Levels of a spiked oscillator in two dimensions, bounded by its classical partition function

In the continuum in two dimensions, H = −∇² + V(r) (ħ = 1, mass ½), with V(r) = r² + 10/r⁴. Bound the lowest level E for |m| = 0, 1, 2, 6, 7, 8 and 9, from integrals of the Boltzmann factor e^(−tV). Errors, in brackets, are relative to the kinetic energy.

Bounds are rounded outwards (lower ones down, upper ones up). Errors come from the printed numbers, unless stated otherwise.

Dividing out r^|m| makes each of these levels a ground state in D = 2 + 2|m| dimensions. There the classical partition function is Z = cJ/t^(D/2), with J = ∫r^(D−1) e^(−tV) dr and c = 2^(1−D)/Γ(D/2). Golden–Thompson gives e^(−tE) ≤ Z for every t (Symanzik's bound). One can instead bound the kinetic energy by the density's entropy (log-Sobolev), and then use Gibbs' variational principle. That raises the bound to E ≥ (D ln(e/2) − ln Z)/t, which is exact for an oscillator. For comparison, Hardy's inequality gives E ≥ min[V + 0.25(D − 2)²/r²]. From above, ψ = e^(−tV/2) has the energy ⟨V⟩ + 0.25t²⟨V′²⟩, where V′ = 2r − 40/r⁵. Integrals are enclosed in interval arithmetic, and errors are measured from the middle of a validated node count's interval.

For m = 0, D = 2, c = 1/2 and 6.526 < E < 6.527, with a kinetic energy near 1.23.
- Symanzik, at t = 2: J ≈ 0.0002572 and ln Z ≈ −9.652, so E ≥ 4.82 (139%).
- Log-Sobolev, at t = 1.4: J ≈ 0.003605, so tE is at least about 0.614 + 6.655, and E ≥ 5.19 (109%). Numerically, Gibbs' step causes 29% of the unrounded error.
- The trial state, at t = 0.5: ⟨V⟩ ≈ 5.349 and ⟨V′²⟩ ≈ 24.000, so E ≤ 6.85 (26%).

The log-Sobolev bound in the other sectors:
|m| | c | t | J | ln Z | lower
1 | 1/8 | 1.4 | 0.01161 | −7.208 | 6.02 (54%)
2 | 1/64 | 1.2 | 0.1085 | −6.927 | 7.30 (19%)
6 | 1/5898240 | 1.04 | 198.96 | −10.5716 | 14.295 (0.26%)
7 | 1/165150720 | 1.03 | 1573.11 | −11.79803 | 16.2210 (0.10%)
8 | 1/5284823040 | 1.02 | 14128.9 | −13.01035 | 18.1702 (0.044%)
9 | 1/190253629440 | 1.01 | 143249.5 | −14.198784 | 20.1344 (0.021%)

The other two lower bounds, the trial state's upper bound, and the true level with its uncertified kinetic energy:
|m| | Hardy | Symanzik | trial state | E between | ⟨T⟩
1 | 4.43 (159%) | 5.30 (101%) | 7.20 (24%) | 6.842 and 6.843 | 1.52
2 | 5.42 (101%) | 6.10 (71%) | 8.09 (16%) | 7.733 and 7.734 | 2.30
6 | 12.26 (31%) | 10.79 (52%) | 14.370 (0.86%) | 14.3125 and 14.3126 | 6.71
7 | 14.19 (26%) | 12.14 (53%) | 16.259 (0.39%) | 16.22889 and 16.22890 | 7.78
8 | 16.15 (23%) | 13.54 (52%) | 18.190 (0.18%) | 18.17404 and 18.17405 | 8.83
9 | 18.12 (20%) | 14.95 (53%) | 20.1444 (0.080%) | 20.13646 and 20.13647 | 9.87

Hardy beats Symanzik for |m| = 6, 7, 8 and 9, but never beats log-Sobolev here.